Bazley's bounds for two anyons with statistics parameter 1/2 in a trap, with Rydberg-dressed repulsion

Two anyons in a plane gain the phase exp(iπα), α = 1/2, on exchange, and their wavefunction vanishes at contact. They have H = ½(p₁² + p₂² + r₁² + r₂²) + V in oscillator units, with V = 80/(1 + r⁶) at distance r. E is the lowest level with relative angular momentum α and an unexcited centre of mass.

Bounds are rounded outwards (lower ones down, upper ones up). Gaps come from the printed numbers.

Write the state as f(r) times the free r^(1/2) exp(−r²/4). On f, H = 5/2 + K + V, and means ⟨…⟩ have the weight r² exp(−r²/2). Here Krᵏ = k rᵏ − k(k + 1) rᵏ⁻², so Kr² = −6 + 2r². ⟨Krᵏ⟩ = 0 gives ⟨r²⟩ = 3, ⟨r⁴⟩ = 15, ⟨r⁶⟩ = 105, ⟨r⁸⟩ = 945 and ⟨r¹⁰⟩ = 10395.

K has eigenfunctions f₀ = 1 and f₁ = 1 − (1/3)r², at 0 and 2, and ⟨f₁²⟩ = ⟨1 − (2/3)r² + (1/9)r⁴⟩ = 1 − 2 + 5/3 = 2/3. If P projects on the first n, Schwarz's inequality gives Bazley's V ≥ P(PV⁻¹P)⁻¹P. K plus this smaller operator is an n × n matrix with all other levels untouched, so its levels are lower bounds. V⁻¹ = (1 + r⁶)/80 needs
⟨f₀|1 + r⁶|f₀⟩ = ⟨1 + r⁶⟩ = 1 + 105 = 106
⟨f₀|1 + r⁶|f₁⟩ = ⟨1 − (1/3)r² + r⁶ − (1/3)r⁸⟩ = 1 − 1 + 105 − 315 = −210
⟨f₁|1 + r⁶|f₁⟩ = ⟨1 − (2/3)r² + (1/9)r⁴ + r⁶ − (2/3)r⁸ + (1/9)r¹⁰⟩ = 1892/3.
Normalized, V⁻¹ ≈ [[1.325, −3.215], [−3.215, 11.82]], which is inverted before rounding.
n = 1 gives the level 80/106 ≈ 0.755 < 2, so E − 5/2 ≥ 0.754.
For n = 2, inverting and adding K gives [[2.218, 0.603], [0.603, 2.248]], with lowest eigenvalue 2.233 − √(0.015² + 0.603²) ≈ 1.630 < 4, so E − 5/2 ≥ 1.629.

Rayleigh–Ritz in the same functions gives upper bounds. Here are the bounds on E − 5/2, with gaps relative to V's shift of this level, about 1.77.
n | lower | upper | gap
1 | 0.754 | 18.902 | 1025%
2 | 1.629 | 2.045 | 24%
4 | 1.678 | 1.820 | 8.0%
8 | 1.744 | 1.777 | 1.9%
16 | 1.7731 | 1.7753 | 0.12%
32 | 1.77468 | 1.77481 | 0.0073%
Inner projections and Rayleigh–Ritz on 24 powers of r, odd ones included (0.32 s), give 1.7747874 ≤ E − 5/2 ≤ 1.7747951. Altogether 4.2747874 ≤ E ≤ 4.2747951.